Ground-state bootstrap of a soft mode with two components

On the whole of ℝ², with ħ = 1, H = ½(p_x² + p_y²) + V and
  V = −0.25(x² + y²) − 0.25(x² + y²)² + 0.1(x² + y²)³ + 0.25x.
Bound the ground energy E₀ on both sides.

Bounds, including derived ones, are rounded outwards (lower ones down, upper ones up). Widths, growth factors and percentages come from the printed numbers, and keep two significant digits.

Expanded, V = 0.1x⁶ + 0.3x⁴y² + 0.3x²y⁴ + 0.1y⁶ − 0.25x⁴ − 0.5x²y² − 0.25y⁴ − 0.25x² − 0.25y² + 0.25x. The ground state is invariant under y → −y. The partial derivatives of V are
  V_x = 0.6x⁵ + 1.2x³y² + 0.6xy⁴ − x³ − xy² − 0.5x + 0.25
  V_y = 0.6x⁴y + 1.2x²y³ + 0.6y⁵ − x²y − y³ − 0.5y
Stationarity, ⟨[H, O]⟩ = 0, gives
  O = xp_x: ⟨p_x²⟩ = 0.6⟨x⁶⟩ + 1.2⟨x⁴y²⟩ + 0.6⟨x²y⁴⟩ − ⟨x⁴⟩ − ⟨x²y²⟩ − 0.5⟨x²⟩ + 0.25⟨x⟩
  O = yp_y: ⟨p_y²⟩ = 0.6⟨x⁴y²⟩ + 1.2⟨x²y⁴⟩ + 0.6⟨y⁶⟩ − ⟨x²y²⟩ − ⟨y⁴⟩ − 0.5⟨y²⟩
  O = p_x: 0.6⟨x⁵⟩ + 1.2⟨x³y²⟩ + 0.6⟨xy⁴⟩ − ⟨x³⟩ − ⟨xy²⟩ − 0.5⟨x⟩ + 0.25 = 0
So E₀ = ⟨ε⟩, with ε = 0.4x⁶ + 1.2x⁴y² + 1.2x²y⁴ + 0.4y⁶ − 0.75x⁴ − 1.5x²y² − 0.75y⁴ − 0.5x² − 0.5y² + 0.375x.

Every state has ⟨O†O⟩ ≥ 0, and the ground state also has ⟨O†[H, O]⟩ ≥ 0, as O cannot lower its energy. For O = ∂_x + W, with a polynomial W, these are ⟨P⟩ ≥ 0 and ⟨N⟩ ≥ 0, where
  P = xV_x + W² − W_x, N = ½V_xx − 2WV_x + 0.5|∇W|², and likewise in the other variables.

From below:
  O = ∂_x + 0.33 + 0.09x − 0.06x² + 0.01y² + 0.3x³ + 0.32xy²: P₁ = 0.69x⁶ + 1.392x⁴y² + 0.7024x²y⁴ − 0.036x⁵ − 0.0324x³y² + 0.0064xy⁴ − 0.9424x⁴ − 0.9436x²y² + 0.0001y⁴ + 0.1872x³ + 0.213xy² − 1.4315x² − 0.3134y² + 0.4294x + 0.0189
  O = ∂_y + 0.11y − 0.08xy + 0.27x²y + 0.29y³: P₂ = 0.6729x⁴y² + 1.3566x²y⁴ + 0.6841y⁶ − 0.0432x³y² − 0.0464xy⁴ − 0.9342x²y² − 0.9362y⁴ − 0.0176xy² − 0.27x² − 1.3579y² + 0.08x − 0.11
  ε − 0.5P₁ − 0.5P₂ = 0.055x⁶ + 0.16755x⁴y² + 0.1705x²y⁴ + 0.05795y⁶ + 0.018x⁵ + 0.0378x³y² + 0.02xy⁴ − 0.2788x⁴ − 0.5611x²y² − 0.28195y⁴ − 0.0936x³ − 0.0977xy² + 0.35075x² + 0.33565y² + 0.1203x + 0.04555
This equals 0.024 + Σ vᵀGv, where the positive pivots of G's Gaussian elimination show that it is a sum of squares:
  v = (xy², x³, y², x², x, 1), G = [0.06076, 0.057095, 0.01, 0.009474, −0.1482, −0.02441; 0.057095, 0.055, 0.009426, 0.009, −0.1412, −0.02325; 0.01, 0.009426, 0.00325, 0.00285, −0.02444, −0.007675; 0.009474, 0.009, 0.00285, 0.0036, −0.02355, −0.007347; −0.1482, −0.1412, −0.02444, −0.02355, 0.365444, 0.06015; −0.02441, −0.02325, −0.007675, −0.007347, 0.06015, 0.02155], pivots ≈ 0.061, 0.0013, 0.0016, 0.0011, 0.0011, 0.0030
  v = (y³, x²y, y), G = [0.05795, 0.05487, −0.1426; 0.05487, 0.05336, −0.1352; −0.1426, −0.1352, 0.351], pivots ≈ 0.058, 0.0014, 7.5×10⁻⁵
Hence E₀ ≥ 0.024.

From above:
  O = ∂_x + 2.2x + 0.3y²: N₃ = −0.36x⁵y² − 0.72x³y⁴ − 0.36xy⁶ − 2.64x⁶ − 5.28x⁴y² − 2.64x²y⁴ + 0.6x³y² + 0.6xy⁴ + 5.9x⁴ + 6.2x²y² + 0.3y⁴ + 0.3xy² + 0.7x² − 0.47y² − 1.1x + 2.17
  O = ∂_y + 2.3y − 0.3xy: N₄ = 0.36x⁵y² + 0.72x³y⁴ + 0.36xy⁶ − 2.76x⁴y² − 5.52x²y⁴ − 2.76y⁶ − 0.6x³y² − 0.6xy⁴ + 0.3x⁴ + 6.4x²y² + 6.1y⁴ − 0.3xy² − 0.455x² + 0.845y² − 0.69x + 2.395
  −ε − 0.175N₃ − 0.175N₄ + 0.044V_x = 0.062x⁶ + 0.207x⁴y² + 0.228x²y⁴ + 0.083y⁶ + 0.0264x⁵ + 0.0528x³y² + 0.0264xy⁴ − 0.335x⁴ − 0.705x²y² − 0.37y⁴ − 0.044x³ − 0.044xy² + 0.457125x² + 0.434375y² − 0.08375x − 0.787875
This equals −0.84 + Σ vᵀGv:
  v = (xy², x³, x², x, 1), G = [0.0914, 0.0699, 0.0175, −0.19415, 0.0101; 0.0699, 0.062, 0.0132, −0.172, 0.014; 0.0175, 0.0132, 0.009, −0.036, −0.0102; −0.19415, −0.172, −0.036, 0.477525, −0.041875; 0.0101, 0.014, −0.0102, −0.041875, 0.052125], pivots ≈ 0.091, 0.0085, 0.0056, 2.8×10⁻⁴, 0.010
  v = (y³, x²y, xy, y), G = [0.083, 0.0683, 0.0132, −0.185; 0.0683, 0.0672, 0.0089, −0.164; 0.0132, 0.0089, 0.0113, −0.0321; −0.185, −0.164, −0.0321, 0.434375], pivots ≈ 0.083, 0.011, 0.0089, 0.0069
Hence E₀ ≤ 0.84.

Give weight 1 to x and y and weight 3 to each momentum. Both conditions, for all O up to a total weight, and stationarity, for products of two such O, form a semidefinite program in the moments. Its least and greatest ⟨H⟩ bound E₀, and its duals are checked exactly. The width between the bounds is relative to the zero-point energy, E₀ − min V ≈ 1.20.

constraints | free moments | lower | upper | width | seconds
⟨V⟩ with position moments only | 15 | −1.0662 | none | — | 0.02
weight 3, without ⟨O†[H, O]⟩ ≥ 0 | 14 | 0.03 | none | — | 0.03
weight 3 (12 operators) | 19 | 0.03 | 0.75 | 0.60 | 0.06
weight 4 (21 operators) | 34 | 0.079 | 0.194 | 0.096 | 0.1
weight 5 (33 operators) | 52 | 0.1329 | 0.1425 | 0.0080 | 0.3
weight 6 (51 operators) | 70 | 0.13567 | 0.13601 | 2.8×10⁻⁴ | 1
weight 7 (75 operators) | 97 | 0.13585912 | 0.13585936 | 2.0×10⁻⁷ | 3

Trial states give E₀ ≤ 0.185 (Hartree product) and E₀ ≤ 0.13585925 (44 oscillator states a variable). The bootstrap's upper bound passes the first at weight 5.

With constraints left out at weight 6, each bound's distance from the opposite end of the best interval, [0.13585912, 0.13585925], grows by the factor in brackets:

restriction | lower | upper
momenta appear in no product | 0.117 (×100) | 0.70 (×3700)
⟨O†O⟩ only without momenta | −0.01 (×770) | 0.189 (×350)
⟨O†[H, O]⟩ ≥ 0 only to weight 5, stationarity kept | 0.13536 (×2.6) | 0.13603 (×1.1)
⟨O†O⟩ only to weight 5 | 0.13548 (×2.0) | 0.1379 (×14)
no O of weight 6 acts on y | 0.1347 (×6.1) | 0.1392 (×22)

The same constraints bound other means. The further columns are uncertified.

mean of | certified at weight 6 | a loose optimum at weight 3, without ⟨O†[H, O]⟩ ≥ 0 | Hartree product state
x | [−0.41408, −0.41321] | −0.40 | −0.37
x² | [0.74753, 0.74829] | 0.69 | 0.69
y² | [0.62859, 0.62908] | 0.59 | 0.58
x²y² | [0.36797, 0.36856] | 0.43 | 0.40
x⁴ | [1.2541, 1.2560] | 1.32 | 1.07
p_x² | [0.55555, 0.55615] | 0.48 | 0.55

The covariance of x² and y² is in [−0.1028, −0.1013], so they are anticorrelated. The variance of y is at least 0.628, so the dipole sum rule makes its polarizability at least 4 × 0.628² ≥ 1.577. A Gaussian with variances 0.45 and 0.49, centred at (−0.29, 0), gives E₀ ≤ 0.317, above the best upper bound by 15% of the zero-point energy.